SnH₃ torsion in vinylstannane: the A–E splitting

The SnH₃ group of vinylstannane (SMILES C=[CH][SnH3]) turns about its Sn–C bond. In cm⁻¹, on 2π-periodic functions,

H = −3.7 d²/dφ² + V, V = 320(1 − cos 3φ)/2 + 5(1 − cos 6φ)/2.

V was fitted to MP2/def2-TZVPP energies along a relaxed scan, and F = 3.7 comes from the reduced moment of inertia; the rounded numbers define H.

H mixes the waves exp(imφ) only within a class of m modulo 3. Let E_A and E_E be the lowest levels for m ≡ 0 and m ≡ 1, and bound δ = E_E − E_A. All claims are about this model, not about experiment.

Bounds, including derived ones, are rounded outwards (lower ones down, upper ones up). Widths, ratios and the difference of two Ritz values come from the printed numbers.

With c = cos 3φ, V = 165 − 160c − 5c² ≥ 0. The positive function exp(bc) has local energy Hψ/ψ = V + 33.3(bc − b²(1 − c²)). At b = 1.46 that is 94.01772 − 111.382c + 65.98228c², least at c = 0.844, so by Barta's inequality both levels are at least 47.01.

In plane waves the diagonal is 3.7m² + 162.5, and m is coupled to m ± 3 by −80 and to m ± 6 by −1.25. For E_E keep the 5 waves m = −5, −2, 1, 4, 7, whose diagonal entries are 255, 177.3, 166.2, 221.7, 343.8. The lowest eigenvector of this block is about (0.235, 0.584, 0.674, 0.372, 0.105), and gives E_E ≤ 52.11.

Since V ≥ 0 and E_E ≤ 52.2, on the omitted waves H − E_E is at least the diagonal matrix 3.7m² − 52.2, which is 184.6 at m = −8, 317.8 at m = 10, 395.5 at m = −11 and 573.1 at m = 13, and larger beyond. Eliminating them (a Schur complement) therefore takes at most Σₘ H_am H_mb/(3.7m² − 52.2) from the block, as a matrix in a and b. The corners lose 80²/184.6 + 1.25²/395.5 = 34.674 at m = −5 and 80²/317.8 + 1.25²/573.1 = 20.141 at m = 7; the off-diagonal entries beside them lose 0.542 and 0.315, and the diagonal loses 0.00846 at m = −2 and 0.00492 at m = 4. With 49.37 subtracted from its diagonal, the lowered block has the positive pivots 171.0, 89.98, 44.64, 24.90, 0.31. So E_E ≥ 49.37.

Keeping more waves of least |m| in each class gives:

waves | E_A | E_E | δ | width/final δ | time
1 | ≤ 162.5 | ≤ 166.3 | no bound | – | 1 ms
3 | [12, 65] | [−98, 67] | [−163, 55] | 70000 | 8 ms
5 | [50.02, 51.66] | [49.37, 52.11] | [−2.3, 2.1] | 1400 | 20 ms
7 | [50.672, 50.712] | [50.663, 50.741] | [−0.05, 0.07] | 39 | 30 ms
9 | [50.68209, 50.68257] | [50.6850, 50.6863] | [0.0024, 0.0043] | 0.61 | 50 ms
11 | [50.6821738, 50.6821771] | [50.6852787, 50.6852881] | [0.003101, 0.003115] | 0.0045 | 70 ms
13 | [50.682174229, 50.682174243] | [50.685280007, 50.685280051] | [0.003105764, 0.003105822] | 1.9×10⁻⁵ | 80 ms

With 1 wave the omitted floor, 33.3 at |m| = 3, is not above the rounded upper bound 162.5, so E_A has no Schur bound. Barta's bound misses E_A by 3.7, or 1200 times δ, and the Schur bound overtakes it with 5 waves. The two levels' brackets separate with 9 waves. The difference of two Ritz values is no bound: with 7 waves it is 0.029. For vinylstannane the splitting is 93.108 to 93.111 MHz, 0.000839 of the free rotor's value 3.7 cm⁻¹.

Changing one thing at a time:

change | waves | E_A | δ | lower end/0.003105764
SnD₃ (F = 2.6) | 15 | [42.837, 42.838] | [0.0002576, 0.0002577] | 0.0829
SnT₃ (F = 2.21) | 17 | [39.624, 39.625] | [7.025×10⁻⁵, 7.026×10⁻⁵] | 0.0226
cos 6φ term dropped | 13 | [49.434, 49.435] | [0.00331847, 0.00331850] | 1.07
coefficient 320 lowered to 270 | 13 | [46.544, 46.545] | [0.007438, 0.007439] | 2.39
coefficient 320 raised to 370 | 15 | [54.511, 54.512] | [0.001371, 0.001372] | 0.441

Without the term in cos 6φ H is Mathieu's operator with q = 320/33.3 ≈ 9.60961. The deep-well formula 199.8·√(2/π)·q^(3/4)·exp(−4√q) gives 0.003584, which is 1.08 times the certified 0.00331847.

Gaps and ratios use the printed bounds unless stated. Intermediate decimals and uncertified values are each rounded from full precision. The final splitting is the row with 13 waves.